Choosing moments to bound the energy of a 12-site piece of the triangular lattice in the Hubbard model

The sites, with one orbital each, lie on a triangular grid:

         1
   2   3   4       5
 6       7   8   9  10
          11  12

The 18 nearest-neighbour bonds are 2–3–4, 7–8–9–10, 11–12, 1–3, 1–4, 2–6, 3–7, 4–7, 4–8, 5–9, 5–10, 7–11, 8–11, 8–12 and 9–12. The Hamiltonian is H = −t Σ hᵢⱼ + U Σ nᵢ↑nᵢ↓, where hᵢⱼ = Σσ (c†ᵢσ cⱼσ + h.c.) hops along a bond. Here t = 1 and U = 4, so energies are in units of t.

E₀ is the lowest energy of this finite lattice model with 12 electrons. Which of nine families of constraints raise a lower bound on it most?

Bounds are rounded outwards (lower ones down, upper ones up), and in the table of candidates, shares between 1.5% and 2% are rounded down. Unless stated otherwise, gaps and percentages come from the printed numbers.

The one-electron levels are −3.594, −2.415, −1.606, −1.009, −0.139, 0.334, 0.578, 1, 1.305, 1.456, 2.034 and 2.058, so 12 free electrons close a shell below a gap of 0.244, at a total of −16.86. With the interaction, the best determinant found, which breaks spin symmetry with |n↑ − n↓| up to 0.87, gives E₀ ≤ −6.442, and a Lanczos vector of spin 0 over 853,776 determinants gives E₀ ≤ −7.938. Their difference, 1.496, serves as the correlation energy.

A ground state makes the matrix ⟨A†B⟩ positive semidefinite for A, B in any list of operators, and has ⟨A†(Σnᵢ − 12)⟩ = 0, so the least ⟨H⟩ under these conditions is a lower bound. The first list has 1, cᵢσ, nᵢ, nᵢ↑nᵢ↓, cᵢ↑cᵢ↓, the spins Sᵢ and their adjoints. Averaging over spin rotations and the symmetry (5↔10) leaves 413 unknown moments, and the bound is −16.542. No state has the optimal moments found. They make site 2 empty, single and double with probabilities p₀ = 0.000, p₁ = 1.000 and p₂ = 0.000, for which Cauchy–Schwarz limits √(⟨h₂₃⟩² + ⟨h₂₆⟩²) to √(8p₁)(√p₀ + √p₂) = 0.00, yet they have √(0.965² + 1.691²) = 1.95.

At site 11 the equations of motion are
  [c₁₁↑, H] = −c₇↑ − c₈↑ − c₁₂↑ + 4n₁₁↓c₁₁↑,
  [n₁₁↓c₁₁↑, H] = 4n₁₁↓c₁₁↑ − (n₁₁↓c₇↑ − S⁻₁₁c₇↓ + c†₇↓c₁₁↑c₁₁↓) − (n₁₁↓c₈↑ − S⁻₁₁c₈↓ + c†₈↓c₁₁↑c₁₁↓) − (n₁₁↓c₁₂↑ − S⁻₁₁c₁₂↓ + c†₁₂↓c₁₁↑c₁₁↓).
They suggest some of these nine candidates, each taken together with adjoints, spin-rotated images and i ↔ j:
- Hubbard operators: nᵢ↓cᵢ↑ on the 12 sites
- bond hops: c†ᵢσ cⱼσ′ on the 18 bonds
- spin-dressed electrons: Sᶻᵢcⱼ↑ + S⁻ᵢcⱼ↓ on the 18 bonds
- pair-dressed holes: c†ⱼ↓cᵢ↑cᵢ↓ on the 18 bonds
- exchange operators: Sᵢ·Sⱼ on the 18 bonds
- spin twists: Sᵢ×Sⱼ on the 18 bonds
- distant spin dressings: Sᶻᵢcₖ↑ + S⁻ᵢcₖ↓ on the 18 pairs i, k two bonds apart
- distant pair dressings: c†ₖ↓cᵢ↑cᵢ↓ on the 18 pairs i, k two bonds apart
- two-site density matrices: ρ ⪰ 0 on the 18 bonds

Each round tries every candidate left. The table gives the share of the remaining gap that it closes, and the best is kept. A row ends when its family is kept, and too large means over 3500 moments. Nothing tried in round 4 reaches 2%, so we stop there. Figures for sets whose bounds aren't printed use unrounded values.

candidate | round 1 | round 2 | round 3 | round 4
Hubbard operators | 77%
bond hops | 76% | 19% | 4% | too large
spin-dressed electrons | 0% | 62%
pair-dressed holes | 40% | 9% | 10% | too large
exchange operators | 0% | 0% | 0.2% | too large
spin twists | 0% | 0% | 2% | too large
distant spin dressings | 0% | 14% | 34%
distant pair dressings | 6% | 1.5% | 4% | too large
two-site density matrices | 35% | 6% | 1% | 0.4%

round | added | moments | largest block | seconds for the kept set | E₀ ≥ | gap/correlation energy
1 | Hubbard operators | 580 | 22 | 0.2 | −9.958 | 135%
2 | spin-dressed electrons | 1618 | 55 | 1.8 | −8.703 | 51%
3 | distant spin dressings | 3401 | 87 | 13 | −8.446 | 34%

The spin-dressed electrons work together with the Hubbard operators: they raise the bound by under 0.001 in round 1, but by 1.255 in round 2. Once the Hubbard operators are in, the gain from bond hops falls from 6.579 to 0.373. Leaving one family out of the final set multiplies its gap by 17 (Hubbard operators), 3.4 (spin-dressed electrons) and 1.51 (distant spin dressings).

Here are some uncertified moments of the optima found, beside the symmetry-averaged trial state's. Spin correlations are left out where the energy needn't fix them yet.

moment | round 1 | round 2 | round 3 | trial state
⟨n₁⟩ | 1.015 | 1.012 | 1.021 | 1.006
⟨n₂⟩ | 1.020 | 1.028 | 1.028 | 1.015
⟨n₃⟩ | 0.987 | 1.010 | 1.006 | 0.991
⟨n₄⟩ | 0.985 | 0.993 | 0.999 | 1.054
⟨n₅⟩ | 1.004 | 0.982 | 0.970 | 0.932
⟨n₁↑n₁↓⟩ | 0.074 | 0.093 | 0.099 | 0.100
⟨n₂↑n₂↓⟩ | 0.107 | 0.117 | 0.118 | 0.112
⟨n₃↑n₃↓⟩ | 0.098 | 0.128 | 0.128 | 0.124
⟨n₄↑n₄↓⟩ | 0.093 | 0.123 | 0.128 | 0.162
⟨n₅↑n₅↓⟩ | 0.076 | 0.081 | 0.079 | 0.071
⟨h₁₃⟩ | 0.823 | 0.840 | 0.843 | 1.091
⟨h₁₄⟩ | 0.873 | 0.853 | 0.816 | 0.569
⟨h₂₃⟩ | 0.894 | 0.900 | 0.867 | 0.780
⟨h₂₆⟩ | 1.240 | 1.198 | 1.204 | 1.247
⟨h₃₄⟩ | 0.648 | 0.491 | 0.506 | 0.402
⟨S₁·S₃⟩ | – | −0.292 | −0.282 | −0.386
⟨S₁·S₄⟩ | – | −0.274 | −0.252 | −0.086
⟨S₂·S₃⟩ | – | −0.283 | −0.228 | −0.190
⟨S₂·S₆⟩ | – | −0.480 | −0.461 | −0.501

The mean occupations per one-electron orbital, each rounded on its own, are:

level | round 1 | round 2 | round 3 | trial state
−3.594 | 1.970 | 1.909 | 1.915 | 1.909
−2.415 | 1.941 | 1.864 | 1.870 | 1.855
−1.606 | 1.888 | 1.812 | 1.811 | 1.793
−1.009 | 1.742 | 1.732 | 1.736 | 1.712
−0.139 | 1.427 | 1.553 | 1.565 | 1.601
0.334 | 1.013 | 1.329 | 1.279 | 1.502
0.578 | 0.680 | 0.678 | 0.621 | 0.545
1.000 | 0.477 | 0.427 | 0.394 | 0.245
1.305 | 0.293 | 0.264 | 0.270 | 0.276
1.456 | 0.276 | 0.208 | 0.234 | 0.224
2.034 | 0.147 | 0.118 | 0.161 | 0.172
2.058 | 0.146 | 0.108 | 0.144 | 0.166

With the multipliers checked in interval arithmetic, the families kept give −8.446 ≤ E₀ ≤ −7.938. For other values of U, here is the bracket with the first list and Hubbard operators, and the share of it that one more family closes.

U | −8 | −2 | 1 | 2 | 8 | 16
E₀ ≤ | −53.172 | −23.901 | −14.026 | −11.603 | −4.497 | −2.386
E₀ ≥ | −54.927 | −24.673 | −14.368 | −12.546 | −6.898 | −4.105
bond hops | 7% | 9% | 11% | 19% | 20% | 19%
spin-dressed electrons | 20% | 34% | 63% | 64% | 69% | 78%
pair-dressed holes | 23% | 20% | 13% | 13% | 7% | 5%
exchange operators | 0% | 0% | 0% | 0% | 0% | 0%
spin twists | 0% | 0% | 0% | 0% | 0% | 0%
distant spin dressings | 2% | 12% | 28% | 19% | 12% | 8%
distant pair dressings | 5% | 9% | 8% | 4% | 1% | 0.1%
two-site density matrices | 6% | 3% | 5% | 9% | 7% | 9%